Ground state of 9 particles with the Coulomb repulsion 1/r in a 2D Mexican-hat trap

9 identical classical particles move in 2 dimensions, each with the energy U = ρ⁴/4 − ρ²/2 at distance ρ from the centre. Each of the 36 pairs adds v = 1/r, with r the straight-line distance. Enclose the lowest energy E₀ over all configurations.

Bounds are rounded outwards (lower ones down, upper ones up). Gaps come from the printed bounds.

The tangent in r² at r = 2.1 gives v ≥ 0.71428 − 0.05399r² (rounded outwards). As Σ_pairs r² ≤ 9 Σρ², each particle is left with U − 0.48591ρ² ≥ −0.97202, and E₀ ≥ 16.96. A regular 9-gon at ρ = 1.45 has the distances 0.992, 1.864, 2.511, 2.856. Unrounded, they give v = 1.0082, 0.53646, 0.39817, 0.35015, with U = 0.053877, so E₀ ≤ 21.1218.

The best of 600 numerical descents (9 mirror lines), with its particles grouped by ρ, and with distances and energies from the unrounded positions:
particles | ρ | azimuths φ (°) | nearest r | ΣU | Σv within
9 | 1.448 | 0 40 80 120 160 200 240 280 320 | 0.99 | 0.45184 | 20.66973
The total, verified and rounded up, gives E₀ ≤ 21.1216.

Let K(x, x′) = Σ_m K_m(ρ, ρ′) cos m(φ − φ′). If each K_m is a positive semidefinite form in a few functions of ρ, then Σ_ij K, with i = j included, is a sum of squares. Subtracting it and sharing the one-body terms among the pairs gives E₀ ≥ 36 min [v − 2K(x, x′) + W(x) + W(x′)] with W = [U − K(x, x)]/8. With functions adapted to the trial configuration above, a semidefinite program picks K at sampled positions, and the minimum is then bounded rigorously on small cells, and far out by the growth of U. Its dual, the relaxed optimum, is a pair distribution that no configuration need have. The table gives its (uncertified) particle count and mean ρ. Gaps are relative to 9a|v′(a)| = 9.09, with a = 0.990 the median nearest distance.
functions for m = 0, 1, … | relaxed optimum | lower bound | gap | seconds
2 1 1 | 9 at 1.42 | 18.94 | 24% | 6.6
3 2 1 1 1 | 9 at 1.44 | 20.634 | 5.4% | 8.8
4 3 2 2 2 1 1 | 9 at 1.45 | 21.0782 | 0.48% | 11
6 4 4 3 3 2 2 2 1 1 | 9 at 1.45 | 21.1199 | 0.019% | 11

A harmonic costs nothing on a thin ring where its own sum vanishes. On the trial's largest row, the unrounded angles give Σ_ij cos m(φ − φ′) = 0, 0, 0, 0, 0, 0, 0, 0, 81 for m = 1 to 9. Most of the best kernel's gap of 0.0017 is lost in passing from sampled positions to whole cells.

In all, 21.1199 ≤ E₀ ≤ 21.1216, a gap of 0.019% against the tangent's 46%.